The three lowest ¹P° levels of Ar¹⁴⁺, by Lehmann's method

Ar¹⁴⁺ has four electrons around a clamped point nucleus of charge Z = 18. In the continuum, H = Σᵢ(pᵢ²/2 − 18/rᵢ) + Σᵢ<ⱼ 1/rᵢⱼ hartree. The sector ¹P° has spin 0, L = 1 and odd parity, with multiplets at E₁ ≤ E₂ ≤ …. Enclose E₁, E₂ and E₃.

Bounds and ranges are rounded outwards (lower ends down, upper ends up), with c and η rounded up. Gaps and the last table's ranges come from the printed numbers.

For a large nuclear charge Z, first-order perturbation theory gives:
order as Z → ∞ | configuration | energy | at Z = 18
1 | 1s²2s2p | −(5/4)Z² + 1.6827Z | −374.71
2 | 87.6% 1s²2s3p, 11.3% 1s²2p3s and 1.1% 1s²2p3d | −(85/72)Z² + 1.3204Z | −358.73
3 | 88.5% 1s²2p3s, 11.5% 1s²2s3p and traces of others | −(85/72)Z² + 1.3837Z | −357.59
4 | 98.9% 1s²2p3d, 0.9% 1s²2s3p and 0.2% 1s²2p3s | −(85/72)Z² + 1.4385Z | −356.61

Lehmann's method needs a proved count of the ¹P° levels below some ρ. Bazley's inequality 1/r₁₂ ≥ P(P r₁₂ P)⁻¹P gives solvable Hamiltonians below H, where P projects on pairs from a set of hydrogenic and compact Slater-type orbitals. All omitted orbitals of each l are lowered to the first of them (marked ≥) and feel no repulsion, so the lowest state that uses one is infinitely degenerate, and caps every bound.
orbitals | states | cap (core + omitted orbitals) | E₁ ≥ | E₂ ≥ | E₃ ≥ | E₄ ≥
no repulsion | – | – | −405 | −382.5 | −382.5 | −382.5
1s–3s, 2p–3p, 3d | 98 | ²S + ≥4p at −360.002 | −380.517 | −363.513 | −362.631 | −361.746
1s–3s, 2p–4p, 3d–4d + 9 compact | 9306 | ²P° + ≥4s at −355.893 | −376.645 | −360.106 | −359.278 | −358.494
1s–3s, 2p–4p, 3d–4d + 14 compact | 25175 | ²P° + ≥4s at −355.765 | −376.373 | −359.907 | −359.010 | −358.327
1s–3s, 2p–5p, 3d–5d + 14 compact | 39408 | ²P° + ≥4s at −355.757 | −376.358 | −359.874 | −358.997 | −358.284

From above, 500 Gaussians exp(−Σ aᵢⱼ rᵢ·rⱼ) times one component of a vector u, with u linear in the rᵢ, projected on ¹P°, give E₁ ≤ −375.8460, E₂ ≤ −359.504 and E₃ ≤ −358.482. E₁ and E₂ are at least 15 apart; E₂ and E₃ are at least 0.50 apart; E₃ and E₄ are at least 0.19 apart. So exactly three levels lie below ρ = −358.284.

If (H − x)(H − ρ)/(H + c) is negative on a j-dimensional trial space, with H + c > 0, at least j levels lie between x and ρ. For normalized Ritz vectors ψᵢ with values Uᵢ, the inverse is needed only on Rᵢ = (H − Uᵢ)ψᵢ, and only from above (Goerisch). Split H into kinetic and potential energy, T + V. In this sector H ≥ −376.358, so a dilation gives 0.82T + V ≥ −376.358/0.82. Hence H + c ≥ 0.18(T + 40) for c = 467 ≥ 0.18 × 40 + 376.358/0.82. Heat kernels then give a matrix η ≥ ⟨Rᵢ,(T + 40)⁻¹Rⱼ⟩. As (ρ + c)/0.18 ≤ 604, level i loses about 604ηᵢᵢ/(ρ − Uᵢ) while that is well below the spacings. Otherwise a higher vector's loss can drag down the levels beneath it. The proved bounds solve the whole 3×3 problem, in ball arithmetic.
25 Gaussians (4.8 s): U = −375.312, −358.879, −353.201. The last isn't below ρ, so this count gives no lower bound.
70 Gaussians (22 s):
  U₁ = −375.759, ‖R₁‖² = 8920, η₁₁ = 0.0726, proved E₁ ≥ −444.7
  U₂ = −359.421, ‖R₂‖² = 8710, η₂₂ = 0.0642, proved E₂ ≥ −385.5
  U₃ = −358.392, ‖R₃‖² = 8860, η₃₃ = 0.0751, proved E₃ ≥ −378.0
200 Gaussians (140 s):
  U₁ = −375.840, ‖R₁‖² = 3250, η₁₁ = 0.00613, proved E₁ ≥ −378.48
  U₂ = −359.496, ‖R₂‖² = 3210, η₂₂ = 0.00774, proved E₂ ≥ −376.1
  U₃ = −358.474, ‖R₃‖² = 3240, η₃₃ = 0.00770, proved E₃ ≥ −363.19
500 Gaussians (760 s):
  U₁ = −375.8460, ‖R₁‖² = 1160, η₁₁ = 5.98×10⁻⁴, proved E₁ ≥ −375.8668
  U₂ = −359.504, ‖R₂‖² = 1180, η₂₂ = 7.34×10⁻⁴, proved E₂ ≥ −360.88
  U₃ = −358.482, ‖R₃‖² = 1260, η₃₃ = 8.03×10⁻⁴, proved E₃ ≥ −359.87

Lower bounds with 500 Gaussians, and gaps relative to binding energies of about 29.3, 13.0 and 12.0:
method | E₁ | E₂ | E₃
comparison Hamiltonian | −376.358 (1.7%) | −359.874 (2.8%) | −358.997 (4.3%)
Lehmann without the weight 1/(H + c) | −6714 (22000%) | −1329 (7500%) | −441.7 (693%)
one vector, ρ = the next comparison level | −375.8684 (0.076%) | −360.365 (6.6%) | −360.88 (20%)
one vector, ρ = the bound just proved for the level above | no bound | no bound | −360.88 (20%)
all three vectors together | −375.8668 (0.071%) | −360.88 (11%) | −359.87 (12%)
For E₁, moving ρ from −359.874 to −358.284 by including the higher vectors narrows the gap by a factor of 1.1.

The ¹P° continuum starts at the lowest ²S level of Ar¹⁵⁺, which a separate calculation puts in [−346.500, −346.498]. The best enclosures follow, with each binding energy also written as 112.5/ν². The last two columns are the trial states', and uncertified.
i | Eᵢ | Eᵢ − E₁ | binding | ν | ⟨Σrᵢ⟩ | repulsion
1 | [−375.8668, −375.8460] | 0 | [29.346, 29.369] | [1.95718, 1.95796] | 0.852 | 28.01
2 | [−359.874, −359.504] | [15.97, 16.37] | [13.00, 13.38] | [2.899, 2.942] | 1.33 | 22.22
3 | [−358.997, −358.482] | [16.84, 17.39] | [11.98, 12.50] | [3.000, 3.065] | 1.34 | 23.12